The two lowest S° levels of three bosons on a centre of charge 10, by Lehmann's method

Three identical spinless bosons of unit mass and charge −1 move around a fixed charge Z = 10. In the continuum and in atomic units, H = Σᵢ(pᵢ²/2 − 10/rᵢ) + Σᵢ<ⱼ 1/rᵢⱼ. The sector S° has L = 0 and odd parity, with multiplets at E₁ ≤ E₂ ≤ …. Enclose E₁ and E₂.

Bounds and ranges are rounded outwards (lower ends down, upper ends up), with c and η rounded up. Gaps and the last table's ranges come from the printed numbers.

For a large nuclear charge Z, first-order perturbation theory gives:
order as Z → ∞ | configuration | energy | at Z = 10
1 | 94.5% 2p3p4p and 5.5% 2p3d4d | −(61/288)Z² + 0.1716Z | −19.46
2 | 94.5% 2p3d4d and 5.5% 2p3p4p | −(61/288)Z² + 0.1996Z | −19.18
3 | 96.5% 2p3p5p and 3.5% 2p3d5d | −(361/1800)Z² + 0.1447Z | −18.61

Lehmann's method needs a proved count of the S° levels below some ρ. Bazley's inequality 1/r₁₂ ≥ P(P r₁₂ P)⁻¹P gives solvable Hamiltonians below H, where P projects on pairs from a set of hydrogenic and compact Slater-type orbitals. All omitted orbitals of each l are lowered to the first of them (marked ≥) and feel no repulsion, so the lowest state that uses one is infinitely degenerate, and caps every bound.
orbitals | states | cap (core + omitted orbitals) | E₁ ≥ | E₂ ≥ | E₃ ≥
no repulsion | – | – | −21.181 | −21.181 | −20.056
2p–5p, 3d–5d | 16 | 2p + ≥4f, ≥4f at −18.750 | −19.600 | −19.377 | −18.750
2p–6p, 3d–6d, 4f + 2 compact | 62 | Pᵉ + ≥7p at −18.303 | −19.568 | −19.361 | −18.703
2p–6p, 3d–6d, 4f + 25 compact | 1044 | Pᵉ + ≥7p at −18.285 | −19.533 | −19.287 | −18.670
2p–9p, 3d–9d, 4f–5f + 25 compact | 2190 | Pᵉ + ≥10p at −17.764 | −19.533 | −19.287 | −18.669

From above, 450 Gaussians exp(−Σ aᵢⱼ rᵢ·rⱼ) times u·(v × w), with u, v and w linear in the rᵢ, projected on S°, give E₁ ≤ −19.5324732 and E₂ ≤ −19.2845528. E₁ and E₂ are at least 0.24 apart; E₂ and E₃ are at least 0.61 apart. So exactly two levels lie below ρ = −18.669.

If (H − x)(H − ρ)/(H + c) is negative on a j-dimensional trial space, with H + c > 0, at least j levels lie between x and ρ. For normalized Ritz vectors ψᵢ with values Uᵢ, the inverse is needed only on Rᵢ = (H − Uᵢ)ψᵢ, and only from above (Goerisch). Split H into kinetic and potential energy, T + V. In this sector H ≥ −19.533, so a dilation gives 0.83T + V ≥ −19.533/0.83. Hence H + c ≥ 0.17(T + 4) for c = 24.22 ≥ 0.17 × 4 + 19.533/0.83. Heat kernels then give a matrix η ≥ ⟨Rᵢ,(T + 4)⁻¹Rⱼ⟩. As (ρ + c)/0.17 ≤ 32.7, level i loses about 32.7ηᵢᵢ/(ρ − Uᵢ) while that is well below the spacings. Otherwise a higher vector's loss can drag down the levels beneath it. The proved bounds solve the whole 2×2 problem, in ball arithmetic.
10 Gaussians (0.7 s):
  U₁ = −19.504, ‖R₁‖² = 7.60, η₁₁ = 0.0227, proved E₁ ≥ −21.38
  U₂ = −19.196, ‖R₂‖² = 8.85, η₂₂ = 0.0610, proved E₂ ≥ −20.21
30 Gaussians (2.1 s):
  U₁ = −19.5304, ‖R₁‖² = 0.536, loss ≈ 32.7 × 0.00136/0.861 = 0.052, proved E₁ ≥ −19.5826
  U₂ = −19.280, ‖R₂‖² = 1.31, loss ≈ 32.7 × 0.00269/0.611 = 0.14, proved E₂ ≥ −19.419
80 Gaussians (6.1 s):
  U₁ = −19.53231, ‖R₁‖² = 0.105, loss ≈ 32.7 × 1.44×10⁻⁴/0.863 = 0.0055, proved E₁ ≥ −19.53774
  U₂ = −19.2842, ‖R₂‖² = 0.246, loss ≈ 32.7 × 2.54×10⁻⁴/0.615 = 0.014, proved E₂ ≥ −19.2978
200 Gaussians (27 s):
  U₁ = −19.532464, ‖R₁‖² = 0.0214, loss ≈ 32.7 × 9.55×10⁻⁶/0.863 = 3.6×10⁻⁴, proved E₁ ≥ −19.532826
  U₂ = −19.28453, ‖R₂‖² = 0.0232, loss ≈ 32.7 × 1.93×10⁻⁵/0.616 = 0.0010, proved E₂ ≥ −19.28556
450 Gaussians (130 s):
  U₁ = −19.5324732, ‖R₁‖² = 0.00337, loss ≈ 32.7 × 6.09×10⁻⁷/0.863 = 2.3×10⁻⁵, proved E₁ ≥ −19.5324963
  U₂ = −19.2845528, ‖R₂‖² = 0.00345, loss ≈ 32.7 × 1.52×10⁻⁶/0.616 = 8.1×10⁻⁵, proved E₂ ≥ −19.2846335

Lower bounds with 450 Gaussians, and gaps relative to binding energies of about 2.27 and 2.02:
method | E₁ | E₂
comparison Hamiltonian | −19.533 (0.023%) | −19.287 (0.12%)
Lehmann without the weight 1/(H + c) | −19.53638 (0.17%) | −19.29016 (0.28%)
one vector, ρ = the next comparison level | −19.5325432 (0.0031%) | −19.2846335 (0.0040%)
one vector, ρ = the bound just proved for the level above | −19.5325426 (0.0031%) | −19.2846335 (0.0040%)
both vectors together | −19.5324963 (0.0010%) | −19.2846335 (0.0040%)
For E₁, moving ρ from −19.287 to −18.669 by including the higher vector narrows the gap by a factor of 3.0.

Only a core of unnatural parity couples with a free boson to S°. The S° continuum starts at the lowest Pᵉ level of two bosons, which a separate calculation puts in [−17.263665, −17.263663]. The best enclosures follow, with each binding energy also written as 32/ν². The last two columns are the trial states', and uncertified.
i | Eᵢ | Eᵢ − E₁ | binding | ν | ⟨Σrᵢ⟩ | repulsion
1 | [−19.5324963, −19.5324732] | 0 | [2.268808, 2.268834] | [3.755550, 3.755573] | 4.39 | 1.579
2 | [−19.2846335, −19.2845528] | [0.24783, 0.24795] | [2.020887, 2.020971] | [3.979192, 3.979276] | 4.12 | 1.793